Which operators carry a lower bound: two B–C π bonds of the singlet B=C=N[CH] with its C2–B–H5 angle at 120°

The singlet C₂H₂BN (SMILES B=C=N[CH], with its heavy atoms numbered from the left), with its C2–B–H5 angle set to 120°. It lies in the xy plane. Bond lengths in Å: B–C2 1.35. We keep 4 electrons in 4 atom-centred combinations of RHF/6-31G orbitals, and freeze the other 22. They are 1 = pz(B), 2 = pz(C2), 3 = sp(B), 4 = p(C2).

Let a_p and b_p remove an up and a down electron from orbital p, and E_pq = a_p†a_q + b_p†b_q. Then H = Σ h_pq E_pq + ½ Σ (pq|rs) (E_pq E_rs − δ_qr E_ps) is defined by these rounded integrals, with h_pq = h_qp and (pq|rs) = (qp|rs) = (rs|pq). Any others are set to zero. That can drop small repulsion integrals, apart from their mean field, which we add to h. With that and the rounding, this H is only a model of the active space. Energies are in millihartree.
h11 = −1067, h22 = −1456, h33 = −1079, h44 = −1417, h12 = −125, h34 = −117
(11|11) = 491, (11|22) = 286, (11|33) = 442, (11|44) = 274, (22|22) = 520, (22|33) = 276, (22|44) = 464, (33|33) = 519, (33|44) = 277, (44|44) = 505
(12|12) = 5, (13|13) = 31, (24|24) = 24, (34|34) = 5
(11|12) = −6, (11|34) = −12, (22|12) = −9, (22|34) = −12, (33|12) = −7, (33|34) = −16, (44|12) = −8, (44|34) = −13
(12|34) = 3, (13|24) = 3

E₀ is the lowest energy of this finite-basis H for 4 electrons with total spin 0. ⟨H⟩ is linear in the moments γ_pq = ⟨E_pq⟩ and Γ(pq|rs) = ⟨E_pq E_rs⟩ − δ_qr γ_ps, the spin-free one- and two-electron reduced density matrices (RDMs). As H is real, we can take the state to be real, with γ_pq = γ_qp and Γ(pq|rs) = Γ(rs|pq) = Γ(qp|sr). Minimizing ⟨H⟩ over all values of the moments that meet a chosen set of necessary conditions is a semidefinite program, and gives a lower bound (the variational 2-RDM method, or bootstrap).

Our operators are the excitations E_pq, the triplet excitations M_pq = √6 b_p†a_q, the singlet pairs S_pq = b_q a_p + b_p a_q, the triplet pairs T_pq = √6 a_q a_p, the hole pairs S† and T†, and c_p = √2 a_p and c†. The square roots only clear fractions. Averaging a state over all directions of its spin leaves γ and Γ unchanged, so we always do so, for trial states too. Then γ and Γ determine the averages of our operators' products, through ⟨a_p†a_q⟩ = γ_pq/2, ⟨a_p†b_r†b_s a_q⟩ = [2Γ(pq|rs) + Γ(ps|rq)]/6 and ⟨a_p†a_r†a_s a_q⟩ = [Γ(pq|rs) − Γ(ps|rq)]/6, and the same with a and b exchanged.

The N-representability conditions that we impose are:
- Sum rules, two for the number of electrons and one for the total spin: Σ γ_pp = 4, Σ_r Γ(pq|rr) = 3γ_pq and Σ_r Γ(pr|rq) = 0.
- The square O†O has ⟨O†O⟩ ≥ 0 for every real combination O of the operators in a chosen basis, so that their moment matrix ⟨A†B⟩ is positive semidefinite. It has a block for each type of operator, and the constant 1 counts as type E. Complete blocks give the P (S, T), Q (S†, T†) and G (E, M) conditions.

For a cubic operator O, the three-body terms cancel in the anticommutator {O†, O} = O†O + OO†, which we take as its square. So ⟨{O†, O}⟩ ≥ 0 is one more condition on the same moments (Erdahl). Cubic operators in the basis get blocks of their own, with entries ⟨{A†, B}⟩. The blocks Ec and Ma hold the products E_pq c_r (spin 1/2) and M_pq a_r (spin 3/2), and if complete they give the T2 condition. Sc and Ta hold S_pq c_r (spin 1/2) and T_pq a_r (spin 3/2), and give T1. Not all are independent, as S_pq c_r + S_qr c_p + S_rp c_q = 0.

This H is small enough to diagonalize, so we do that first. To make a trial state, we take the main kets of the exact lowest state, and optimize and round their amplitudes. This trial state, which we don't normalize, gives an upper bound. In its kets, pq creates the singlet pair a_p†b_q† + a_q†b_p†, and pp creates a_p†b_p†.
ψ = 200|22 34⟩ + 171|12 44⟩ + 169|22 44⟩ + 136|12 34⟩ + 121|22 33⟩ + 92|11 44⟩ + 53|12 33⟩ + 47|11 34⟩ + 14|11 33⟩ + 11|13 24⟩ − 8|11 22⟩ − 7|33 44⟩
Its energy is U ≈ −3563.849, and its correlation energy, counted from the determinant of its most occupied natural orbitals, is 44. The orbitals hold 0.59, 1.41, 0.72 and 1.28 electrons. By the gap we mean U minus the lower bound, and by a gain or loss a rise or fall of the lower bound.

With every linear and quadratic operator in the basis the gap is 1.182, and we keep those throughout. We start with all 116 cubic operators as well. The bound is then −3564.075, and the gap is 0.226. The question is which of our operators the bound needs, if we let the gap grow to a limit of about 0.71. Choices are made before rounding, and ties or very near ties are broken arbitrarily. Gains, losses and computed bounds follow from the rounded gaps, so a very small gain or loss shows as zero. Moments, matrix entries, weights and other diagnostics are each rounded from unrounded values, so they can disagree in the last digits, or show as zero when small. Numbers are computed in floating point unless they are called proved. Proved bounds are rounded outwards, and the windows between them come from the printed numbers, as do percentages. By the minimizer we mean the optimal moments, taken near their analytic centre if they aren't unique.

block | operators | gap without it | gap with no other cubic block
Ec | 64 | 0.961 | 0.226
Ma | 24 | 0.226 | 0.961
Sc | 24 | 0.226 | 0.961
Ta | 4 | 0.226 | 1.182

To make the search smaller, we first try removing each whole block, largest first, and do so unless the total loss would be too great. That removes blocks Ma, Sc and Ta, which leaves a gap of 0.226. We then try removing each operator in turn, and drop E11c4, E12c3, E13c3, E14c1, E14c4, E24c3, E24c4, E31c4, E32c1 and E42c3, which add little. That leaves a gap of 0.230. From here we remove one operator at a time. Removing an operator is like adding an infinite ε to its diagonal entry in the moment matrix. As ε grows, the bound falls at the rate Z, the operator's diagonal entry in the certificate's Gram matrix. But Z shrinks as other operators take over, at first over the range r = −Z/(dZ/dε). So Zr is a rough guide to the loss. It is usually too low, and far too low if the others can't take over fully. One extra solve gives Z and r for every operator, from the interior-point solver's Hessian on the central path at a barrier weight of gap/200. The first time, we try every removal by solving again. After that we try the four with the least Zr, five at random, and those that lost least when last tried. We take the one that loses least, and the tables show it with a random sample of the others that we tried.

Next we remove these, with the gap after each: E13c1 → 0.231; E33c2 → 0.232; E32c3 → 0.234; E11c2 → 0.235.

With 50 operators left, the gap is 0.235. We try 10 removals, and show 8.
operator | Z | r | Zr | loss
E12c2 | 0.32 | 0.016 | 0.005 | 0.011
E14c3 | 0.47 | 0.0079 | 0.004 | 0.004
E23c4 | 1.9 | 0.036 | 0.068 | 0.086
E31c2 | 2.4 | 0.0014 | 0.003 | 0.003
E32c4 | 0.17 | 0.014 | 0.002 | 0.002
E33c4 | 24 | 0.0042 | 0.10 | 0.080
E42c1 | 3.6 | 0.0012 | 0.004 | 0.005
E43c1 | 0.86 | 0.036 | 0.031 | 0.050
We remove E32c4, which takes two electrons from pz(C2) and p(C2) and puts one into sp(B).

With 49 operators left, the gap is 0.237. We try 10 removals, and show 8.
operator | Z | r | Zr | loss
E13c2 | 3.4 | 0.0011 | 0.004 | 0.005
E21c2 | 38 | 0.0066 | 0.25 | 0.238
E31c1 | 5.9 | 0.00075 | 0.004 | 0.005
E31c2 | 3.2 | 0.0016 | 0.005 | 0.007
E32c2 | 0.72 | 0.0070 | 0.005 | 0.003
E34c4 | 2.4 | 0.016 | 0.038 | 0.107
E42c1 | 3.3 | 0.0012 | 0.004 | 0.005
E44c1 | 3.0 | 0.0057 | 0.017 | 0.036
We remove E32c2, which takes two electrons from pz(C2) and puts one into sp(B). That makes E33c4 matter more: its loss rises from 0.079 to 0.123.

Next we remove E42c1, which leaves a gap of 0.244.

With 47 operators left, the gap is 0.244. We try 20 removals, and show 5.
operator | Z | r | Zr | loss
E21c3 | 0.70 | 0.044 | 0.031 | 0.072
E23c3 | 3.7 | 0.031 | 0.11 | 0.147
E31c1 | 1.1 | 0.0065 | 0.007 | 0.019
E31c2 | 4.1 | 0.0031 | 0.013 | 0.050
E43c3 | 1.1 | 0.010 | 0.011 | 0.031
We remove E31c1, which takes two electrons from pz(B) and puts one into sp(B).

Next we remove E14c3, which leaves a gap of 0.285.

With 45 operators left, the gap is 0.285. We try 11 removals, and show 8.
operator | Z | r | Zr | loss
E24c2 | 4.5 | 0.0056 | 0.025 | 0.030
E31c3 | 51 | 0.0040 | 0.20 | 0.268
E34c3 | 13 | 0.0075 | 0.10 | 0.117
E41c2 | 1.4 | 0.015 | 0.021 | 0.030
E43c3 | 1.0 | 0.0091 | 0.009 | 0.023
E43c4 | 13 | 0.0018 | 0.023 | 0.029
E44c2 | 16 | 0.024 | 0.38 | 0.242
E44c3 | 2.4 | 0.0037 | 0.009 | 0.015
We remove E44c3, which takes two electrons from sp(B) and p(C2) and puts one into p(C2). That makes E43c4 matter more: its loss rises from 0.029 to 0.052.

Next we remove E43c3, which leaves a gap of 0.314.

With 43 operators left, the gap is 0.314. We try 9 removals, and show 8.
operator | Z | r | Zr | loss
E12c2 | 0.28 | 0.016 | 0.004 | 0.025
E13c4 | 0.90 | 0.071 | 0.064 | 0.113
E21c4 | 3.8 | 0.023 | 0.087 | 0.128
E23c2 | 5.6 | 0.0031 | 0.017 | 0.017
E23c3 | 3.2 | 0.033 | 0.11 | 0.181
E24c2 | 5.6 | 0.010 | 0.056 | 0.067
E33c4 | 26 | 0.012 | 0.31 | 0.143
E42c2 | 6.4 | 0.0030 | 0.019 | 0.069
We remove E23c2, which takes two electrons from pz(C2) and sp(B) and puts one into pz(C2).

With 42 operators left, the gap is 0.331. We try 18 removals, and show 7.
operator | Z | r | Zr | loss
E11c3 | 4.0 | 0.015 | 0.060 | 0.102
E12c1 | 4.8 | 0.0039 | 0.019 | 0.147
E12c2 | 0.60 | 0.011 | 0.007 | 0.030
E41c3 | 2.9 | 0.030 | 0.087 | 0.177
E42c4 | 0.50 | 0.049 | 0.025 | 0.052
E43c4 | 13 | 0.0054 | 0.070 | 0.057
E44c1 | 5.7 | 0.0059 | 0.034 | 0.137
We remove E12c2, which takes two electrons from pz(C2) and puts one into pz(B).

With 41 operators left, the gap is 0.361. We try 9 removals, and show 7.
operator | Z | r | Zr | loss
E13c2 | 2.8 | 0.0065 | 0.018 | 0.055
E22c2 | 8.0 | 0.0024 | 0.019 | 0.120
E24c2 | 5.6 | 0.012 | 0.067 | 0.097
E41c2 | 0.64 | 0.033 | 0.021 | 0.045
E42c4 | 0.43 | 0.046 | 0.020 | 0.040
E43c1 | 0.91 | 0.036 | 0.033 | 0.088
E43c4 | 16 | 0.0062 | 0.10 | 0.063
We remove E42c4, which takes two electrons from pz(C2) and p(C2) and puts one into p(C2).

With 40 operators left, the gap is 0.401. We try 9 removals, and show 6.
operator | Z | r | Zr | loss
E22c4 | 3.5 | 0.042 | 0.15 | 0.121
E34c4 | 2.5 | 0.032 | 0.080 | 0.211
E41c2 | 0.61 | 0.039 | 0.024 | 0.043
E42c2 | 4.4 | 0.0052 | 0.023 | 0.036
E43c1 | 0.16 | 0.16 | 0.026 | 0.055
E44c2 | 20 | 0.042 | 0.84 | 0.320
We remove E42c2, which takes two electrons from pz(C2) and puts one into p(C2).

With 39 operators left, the gap is 0.437. We try 10 removals, and show 8.
operator | Z | r | Zr | loss
E11c1 | 208 | 0.0048 | 1.0 | 0.303
E21c3 | 1.5 | 0.065 | 0.10 | 0.132
E22c2 | 3.2 | 0.0043 | 0.014 | 0.049
E22c3 | 7.7 | 0.049 | 0.38 | 0.255
E24c1 | 0.76 | 0.014 | 0.011 | 0.014
E41c2 | 0.49 | 0.053 | 0.026 | 0.037
E43c1 | 0.11 | 0.15 | 0.017 | 0.029
E44c4 | 11 | 0.0039 | 0.043 | 0.067
We remove E24c1, which takes two electrons from pz(B) and p(C2) and puts one into pz(C2). That makes E43c4 matter more: its loss rises from 0.105 to 0.161.

With 38 operators left, the gap is 0.451. We try 9 removals, and show 6.
operator | Z | r | Zr | loss
E14c2 | 0.64 | 0.10 | 0.064 | 0.096
E33c4 | 21 | 0.010 | 0.21 | 0.113
E34c2 | 0.069 | 0.43 | 0.030 | 0.058
E43c1 | 0.10 | 0.15 | 0.015 | 0.033
E44c1 | 7.0 | 0.022 | 0.15 | 0.191
E44c2 | 20 | 0.051 | 1.0 | 0.359
We remove E43c1, which takes two electrons from pz(B) and sp(B) and puts one into p(C2).

With 37 operators left, the gap is 0.484. We try 9 removals, and show 8.
operator | Z | r | Zr | loss
E11c3 | 3.5 | 0.017 | 0.060 | 0.098
E21c3 | 1.7 | 0.12 | 0.20 | 0.202
E22c1 | 3.5 | 0.012 | 0.042 | 0.058
E22c2 | 0.94 | 0.0078 | 0.007 | 0.022
E24c2 | 8.6 | 0.025 | 0.22 | 0.164
E33c1 | 61 | 0.013 | 0.79 | 0.325
E34c2 | 0.066 | 0.42 | 0.028 | 0.054
E41c2 | 0.58 | 0.065 | 0.038 | 0.072
We remove E22c2, which takes two electrons from pz(C2) and puts one into pz(C2).

With 36 operators left, the gap is 0.506. We try 7 removals.
operator | Z | r | Zr | loss
E12c1 | 0.052 | 0.14 | 0.007 | 0.011
E22c1 | 2.3 | 0.010 | 0.023 | 0.036
E23c1 | 1.3 | 0.11 | 0.14 | 0.136
E34c2 | 0.068 | 0.39 | 0.027 | 0.049
E34c4 | 2.1 | 0.029 | 0.061 | 0.209
E41c2 | 0.58 | 0.063 | 0.037 | 0.071
E44c4 | 9.5 | 0.0059 | 0.056 | 0.089
We remove E12c1, which takes two electrons from pz(B) and pz(C2) and puts one into pz(B). That makes E43c4 matter more: its loss rises from 0.130 to 0.187.

With 35 operators left, the gap is 0.517. We try 13 removals, and show 5.
operator | Z | r | Zr | loss
E22c1 | 2.1 | 0.0087 | 0.018 | 0.028
E22c4 | 1.9 | 0.041 | 0.078 | 0.084
E31c2 | 1.1 | 0.054 | 0.059 | 0.109
E41c2 | 0.59 | 0.062 | 0.037 | 0.071
E43c4 | 22 | 0.014 | 0.31 | 0.187
We remove E22c1, which takes two electrons from pz(B) and pz(C2) and puts one into pz(C2). That makes E43c4 matter more: its loss rises from 0.187 to 0.264.

With 34 operators left, the gap is 0.545. We try 11 removals, and show 6.
operator | Z | r | Zr | loss
E13c4 | 1.0 | 0.073 | 0.073 | 0.132
E22c4 | 1.6 | 0.045 | 0.072 | 0.073
E23c4 | 1.3 | 0.068 | 0.088 | 0.167
E33c3 | 48 | 0.0068 | 0.33 | 0.257
E34c2 | 0.050 | 0.36 | 0.018 | 0.033
E43c2 | 6.2 | 0.020 | 0.12 | 0.182
We remove E34c2, which takes two electrons from pz(C2) and p(C2) and puts one into sp(B).

With 33 operators left, the gap is 0.578. We try 8 removals, and show 5.
operator | Z | r | Zr | loss
E11c3 | 5.2 | 0.022 | 0.11 | 0.159
E13c4 | 1.0 | 0.064 | 0.064 | 0.118
E14c2 | 0.73 | 0.090 | 0.066 | 0.095
E22c4 | 1.7 | 0.046 | 0.078 | 0.083
E41c2 | 0.62 | 0.073 | 0.045 | 0.091
We remove E22c4, which takes two electrons from pz(C2) and p(C2) and puts one into pz(C2).

Every removal that we try now would take the gap past our limit, so we stop. A check of all the removals shows that the cheapest, of E41c2, would raise it to 0.733. We end with these 32 cubic operators, for which the bound is −3564.510 and the gap is 0.661:
Block Ec: E11c1, E11c3, E12c4, E13c2, E13c4, E14c2, E21c1, E21c2, E21c3, E21c4, E22c3, E23c1, E23c3, E23c4, E24c2, E31c2, E31c3, E33c1, E33c3, E33c4, E34c1, E34c3, E34c4, E41c1, E41c2, E41c3, E41c4, E43c2, E43c4, E44c1, E44c2, E44c4

Losses don't add. Two operators that can stand in for each other lose more together than the sum, and two that need each other lose less. We try a random 40 of the 496 pairs that share an orbital or a block. These are the three that lose most relative to the sum, the two that lose least, and two more at random:
A | B | without A | without B | without both
E12c4 | E41c3 | 0.182 | 0.236 | 0.454
E21c1 | E31c2 | 0.329 | 0.073 | 0.336
E21c2 | E33c1 | 0.329 | 0.329 | 0.329
E21c4 | E34c3 | 0.309 | 0.123 | 0.335
E33c1 | E34c1 | 0.329 | 0.329 | 0.329
E33c1 | E44c4 | 0.329 | 0.150 | 0.484
E34c1 | E34c3 | 0.329 | 0.123 | 0.469

The dual solution is a certificate: it writes ⟨H⟩ as the bound plus nonnegative terms, such as weighted squares. A term's slack is its value in ψ, so the slacks add up to the gap and show where the bound, or ψ, falls short. In a tight certificate, an operator's square can therefore have a large weight only if the operator nearly annihilates ψ. A certificate's split into squares isn't unique, so squares that we quote in different places can come from different splits.

The sum-of-squares certificate for the conditions that we chose, rounded to rational numbers and verified in exact arithmetic, proves E₀ ≥ −3564.510. These are some of its main squares:
weight | operator | slack
158 | E33 + 0.85 E11 + 0.38 E21 − 1.81 + … | 0.38
17 | S33 − 0.85 S34 + 0.32 S44 + 0.28 S11 + … | 0.01
12 | M41 − 0.55 M42 + 0.39 M31 − 0.33 M32 + … | 0.04
10 | S44† + 0.9 S34† + 0.46 S22† + 0.37 S33† + … | 0.01
98 | E11c1 + 0.73 E33c1 + 0.61 E31c3 + 0.54 E41c4 + … | 0.08
49 | E33c3 + 0.7 E43c4 + 0.54 E24c2 − 0.42 E44c4 + … | 0.05
The operator S33 − 0.7 S34 takes an electron from the antibonding combination of sp(B) and p(C2), φ3 − 0.7φ4 (where φ_p is orbital p), which holds only 0.06 electrons. So its square averages to only 0.055 in ψ, against 0.30 for S33 alone.
The operator M41 − 0.6 M42 takes an electron from the antibonding combination of pz(B) and pz(C2), φ1 − 0.6φ2, which holds only 0.04 electrons. So its square averages to only 0.045 in ψ, against 0.47 for M41 alone.
The operator S44† + 0.7 S34† puts an electron into the bonding combination of p(C2) and sp(B), φ4 + 0.7φ3, which already holds 1.94 electrons. So its square averages to only 0.056 in ψ, against 0.31 for S44† alone.

With the trial state, we have proved −3564.510 ≤ E₀ ≤ −3563.848, a window of 0.662, or 1.5% of ψ's correlation energy. Our earlier diagonalization gave E₀ ≈ −3563.856, so the lower bound is off by 0.654 and the upper by 0.008.